Cutting an 11-site piece of the triangular lattice into fragments: lower bounds in the Hubbard model

The sites, with one orbital each, lie on a triangular grid:

   1       2   3
 4   5   6       7   8
       9  10  11

The 14 nearest-neighbour bonds are 2–3, 4–5–6, 7–8, 9–10–11, 1–4, 1–5, 2–6, 3–7, 5–9, 6–9, 6–10 and 7–11. The Hamiltonian is H = −t Σ hᵢⱼ + U Σ nᵢ↑nᵢ↓, where hᵢⱼ = Σσ (c†ᵢσ cⱼσ + h.c.) hops along a bond. Here t = 1 and U = 6, so energies are in units of t.

We bound E₀, the lowest energy of this finite lattice model with nine electrons, using interacting pieces of at most five sites.

Bounds are rounded outwards (lower ones down, upper ones up, after a tiny safety margin that can shift even round values), unless marked “about”. Gaps and percentages come from the printed numbers.

From above, the best determinant found gives −6.937 and a Lanczos vector of spin 1/2 over 152,460 determinants gives E₀ ≤ −8.962, with a hopping energy of −11.9. For a lower bound, put xᵢ = nᵢ − 1 and qᵢ = xᵢ²/2. Since Σxᵢ = −2, the on-site terms equal 6Σqᵢ − 6, and any multiple μ(Σxᵢ + 2) can be subtracted. If H is cut into pieces, E₀ is at least the sum of their lowest eigenvalues, each taken over all electron numbers N and spins S (Anderson's bound).

Start with the bonds. Each term is shared equally among those of the 14 pieces that contain it. Here μ = −3.6, which leaves a constant of 1.2. Like pieces share a row.

piece | how many | N, S | energy ≥
−h₁₄ + 3(q₁ + q₄) + 1.8(x₁ + x₄) | 2 | 1, 1/2 | −1.301
−h₁₅ + 3q₁ + 1.5q₅ + 1.8x₁ + 0.9x₅ | 3 | 2, 0 | −1.232
−h₃₇ + 3q₃ + 2q₇ + 1.8x₃ + 1.2x₇ | 3 | 1, 1/2 | −1.252
−h₅₆ + 1.5(q₅ + q₆) + 0.9(x₅ + x₆) | 1 | 2, 0 | −1.387
−h₅₉ + 1.5q₅ + 2q₉ + 0.9x₅ + 1.2x₉ | 3 | 2, 0 | −1.317
−h₇₈ + 2q₇ + 6q₈ + 1.2x₇ + 3.6x₈ | 1 | 1, 1/2 | −1.420
−h₉,₁₀ + 2(q₉ + q₁₀) + 1.2(x₉ + x₁₀) | 1 | 2, 0 | −1.237

So E₀ ≥ 1.2 − 2×1.301 − 3×1.232 − 3×1.252 − 1.387 − 3×1.317 − 1.420 − 1.237 = −16.849. The pieces' ground states disagree: ⟨q₁⟩ is 0.144 in {1, 5} but 0.250 in {1, 4} (the symmetry-averaged trial state has 0.156). Moving a little of a term to the piece where it contributes the higher energy raises the sum.

The next table tunes the shares, then adds a free-electron piece that spans the whole graph (its minimum is −Σ|one-electron levels|), and then lets overlapping pieces trade terms Sᵢ·Sⱼ, xᵢxⱼ and longer hops that cancel in the sum. Each entry has its own tuned μ. A piece that lies inside a larger one is dropped.

pieces | how many | sites in each | equal | tuned | free piece | trades | gap/hopping energy | seconds
bonds | 14 | 2 | −16.53 | −16.19 | −12.71 | −12.71 | 31% | 1.5
stars (a site and its neighbours) | 7 | 3–5 | −10.81 | −9.92 | −9.92 | −9.85 | 7.5% | 2.8
connected triples | 20 | 3 | −13.21 | −12.07 | −11.33 | −10.92 | 16% | 3.7
connected sets of four | 29 | 4 | −12.24 | −10.21 | −10.21 | −10.00 | 8.7% | 15

For the stars, the three steps remove 48%, 0% and 4% of the equal shares' gap. Without the free piece, the tuned bonds do worse than simply dropping U, which gives about −15.16.

Here is a whole certificate on the stars, with the shares from the column “tuned” rounded. Here μ = −1.9, which leaves a constant of −2.2. A piece's slack is its mean in the trial state less its bound.

piece | copies | N, S | energy ≥ | slack
−(h₁₄ + h₁₅ + h₄₅) − 0.45h₅₆ − 0.6h₅₉ + 0.1h₆₉ + 6(q₁ + q₄) + 5.55q₅ + 0.05(q₆ + q₉) + 1.9(x₁ + x₄) + 1.65x₅ + 0.1x₆ + 0.15x₉ | 1 | 4, 1 | −2.199 | 0.074
−0.4h₂₃ − 0.25h₂₆ + 3.05q₂ + 1.25q₃ + 0.3q₆ + 0.8x₂ + 0.45x₃ + 0.1x₆ | 1 | 2, 0 | −0.361 | 0.090
−0.6h₂₃ − 0.3h₃₇ + 2.45q₂ + 3.1q₃ + 0.6q₇ + 0.85x₂ + x₃ + 0.15x₇ | 1 | 3, 1/2 | −0.533 | 0.105
−0.75h₂₆ − 0.55h₅₆ − 0.4h₅₉ − h₆₉ − 0.65h₆,₁₀ − 0.5h₉,₁₀ + 0.5q₂ + 0.45q₅ + 5.25q₆ + 4.6q₉ + 1.35q₁₀ + 0.25(x₂ + x₅) + 1.65x₆ + 1.4x₉ + 0.4x₁₀ | 1 | 3, 1/2 | −2.205 | 0.252
−0.7h₃₇ − h₇₈ − 0.9h₇,₁₁ + 1.65q₃ + 5.25q₇ + 6q₈ + 2.85q₁₁ + 0.45x₃ + 1.7x₇ + 1.9x₈ + 0.85x₁₁ | 1 | 4, 1 | −1.277 | 0.191
−0.1h₆₉ − 0.35h₆,₁₀ − 0.5h₉,₁₀ − 0.9h₁₀,₁₁ + 0.4q₆ + 1.35q₉ + 4.4q₁₀ + 2.45q₁₁ + 0.05x₆ + 0.35x₉ + 1.4x₁₀ + 0.85x₁₁ | 1 | 3, 1/2 | −1.044 | 0.240
−0.1(h₇,₁₁ + h₁₀,₁₁) + 0.15q₇ + 0.25q₁₀ + 0.7q₁₁ + 0.05x₇ + 0.1x₁₀ + 0.2x₁₁ | 1 | 2, 0 | −0.140 | 0.045

So E₀ ≥ −2.2 − 2.199 − 0.361 − 0.533 − 2.205 − 1.277 − 1.044 − 0.140 = −9.959. The slacks add up to 0.997, which is this certificate's gap, and 25% of that lies in the piece on {2, 5, 6, 9, 10}. The best entry in the table of all the cuts gives −9.85 ≤ E₀ ≤ −8.962.